Weighted Anderson clusters for the spin-½ Heisenberg two-leg ladder

Each cell n ∈ ℤ has spins aₙ and bₙ of length ½ (ħ = 1), and

H = Σₙ [aₙ·aₙ₊₁ + bₙ·bₙ₊₁ − 0.25 aₙ·bₙ].

Bound the ground-state energy per cell, e, by sharing each coupling among its copies in a finite cluster, equally and then optimally.

Gaps and percentage ranges come from the printed, rounded bounds, and the ranges are rounded outwards (lower ends down, upper ends up).

If the translates of K add up to H, then e is at least K's lowest level. All bounds are verified and rounded outwards. On the consecutive sites a₁, b₁, a₂, b₂ (written a₁…b₂), equal shares give

K = a₁·a₂ + b₁·b₂ − (1/8) (a₁·b₁ + a₂·b₂).

For total spin 0, with a₁ + b₁ of length 0 or 1, the matrix is [[3/16, −√3/2], [−√3/2, −17/16]]. The sectors of K begin at −(7 + 2√73)/16 ≈ −1.506 for total spin 0 (2 multiplets), −0.5625 for 1 (3) and 0.4375 for 2 (1). So e ≥ −1.506.

On a₁…b₃, equal shares give

K = (1/2) (a₁·a₂ + a₂·a₃ + b₁·b₂ + b₂·b₃) − (1/12) (a₁·b₁ + a₂·b₂ + a₃·b₃).

The sectors of K begin at −0.941 for total spin 0 (5 multiplets), −1.026 for 1 (9), −0.3125 for 2 (5) and 0.4375 for 3 (1). So e ≥ −1.026.

The lowest multiplet has ⟨a₁·b₁⟩ = 0.15, ⟨a₂·b₂⟩ = 0.08 and ⟨a₃·b₃⟩ = 0.15. To first order, moving part of a negative coupling to a copy with a lower mean raises the level. Optimizing and rounding gives

K = 0.5 a₁·a₂ + 0.5 a₂·a₃ + 0.5 b₁·b₂ + 0.5 b₂·b₃ + 0.038 a₁·b₁ − 0.326 a₂·b₂ + 0.038 a₃·b₃.

The sectors of K begin at −1.0114 for total spin 0, −1.0110 for 1, −0.3125 for 2 and 0.4375 for 3. So e ≥ −1.012.

Matrix-product states of bond dimension χ give e ≤ −0.717 (χ = 2), −0.884 (χ = 4), −0.896 (χ = 8), −0.904 (χ = 16) and −0.906 (χ = 32 to 48). For 12 of the 22 clusters tried, picked by their results, the table has the lower bound with equal shares, that level's total spin, and the bound with optimized shares. A gap is the distance to −0.906 as a fraction of |e| ≈ 0.906.

cluster | spins | states | equal shares | total spin | gap | optimized | gap | time
a₁…b₂ | 4 | 16 | −1.506 | 0 | 66% | −1.506 | 66% | 0.01 s
a₁…a₃ | 5 | 32 | −1.257 | ½ | 39% | −1.257 | 39% | 0.01 s
a₁…b₃ | 6 | 64 | −1.026 | 1 | 13% | −1.012 | 12% | 0.01 s
a₁…a₄ | 7 | 128 | −1.050 | ½ | 16% | −1.011 | 12% | 0.02 s
a₁…b₄ | 8 | 256 | −1.087 | 0 | 20% | −1.011 | 12% | 0.07 s
a₁…a₅ | 9 | 512 | −1.031 | ½ | 14% | −0.979 | 8.1% | 0.1 s
a₁…b₅ | 10 | 1024 | −0.985 | 1 | 8.7% | −0.948 | 4.6% | 0.07 s
a₁…a₆ | 11 | 2048 | −0.994 | ½ | 9.7% | −0.948 | 4.6% | 0.2 s
a₁…b₆ | 12 | 4096 | −1.009 | 0 | 11% | −0.947 | 4.5% | 1 s
a₁…a₇ | 13 | 8192 | −0.984 | ½ | 8.6% | −0.938 | 3.5% | 1 s
a₁…b₇ | 14 | 16384 | −0.965 | 1 | 6.5% | −0.928 | 2.4% | 2 s
b₁…a₈ | 14 | 16384 | −0.975 | 0 | 7.6% | −0.931 | 2.8% | 2 s

So −0.928 ≤ e ≤ −0.906. The lower bound comes from the row a₁…b₇, by a separate certificate that is not printed. Optimized, a₁…b₅ already beats the −0.965 of 14 spins with equal shares. On a₁…a₆ optimizing gains 0.046. With the rest kept equal, reweighting aₙ·aₙ₊₁ and bₙ·bₙ₊₁ alone recovers 87% of the unrounded gain; aₙ·bₙ alone, 3% (separate gains need not add up).

On a₁…b₇, the rounded shares below, listed from left to right, prove e ≥ −0.931. This cluster's −0.928 in the table above uses the shares before rounding. At the optimum, some state of the lowest level gives all copies of a term one mean. The means are uncertified.

term | copies' means at equal shares | new shares | common mean at the optimum | trial state
aₙ·aₙ₊₁ | −0.60, −0.35, −0.46, −0.46, −0.35, −0.60 | 0.07, 0.18, 0.25, 0.25, 0.18, 0.07 | −0.451 | −0.437
bₙ·bₙ₊₁ | −0.60, −0.35, −0.46, −0.46, −0.35, −0.60 | 0.07, 0.18, 0.25, 0.25, 0.18, 0.07 | −0.451 | −0.437
aₙ·bₙ | 0.12, 0.09, 0.12, 0.10, 0.12, 0.09, 0.12 | 0.02, −0.04, −0.06, −0.09, −0.06, −0.04, 0.02 | 0.105 | 0.126

The classical energy is −0.5625, so fluctuations deepen it by 61.0 to 65.0%. Linear spin-wave theory gives −0.8613, above [−0.928, −0.906].

With coupling J on aₙ·bₙ, the cluster a₁…b₃ has these rounded best shares. The upper bounds use χ ≤ 16.

J | equal-share bound | shares of aₙ·aₙ₊₁ | bₙ·bₙ₊₁ | aₙ·bₙ | e ≥ | e ≤
−0.125 | −1.012 | 0.5, 0.5 | 0.5, 0.5 | 0.02, −0.165, 0.02 | −1.004 | −0.890
−0.375 | −1.043 | 0.5, 0.5 | 0.5, 0.5 | 0.05, −0.475, 0.05 | −1.024 | −0.921
−0.5 | −1.061 | 0.5, 0.5 | 0.5, 0.5 | 0.05, −0.6, 0.05 | −1.040 | −0.942
−0.75 | −1.101 | 0.5, 0.5 | 0.5, 0.5 | 0.09, −0.93, 0.09 | −1.076 | −0.987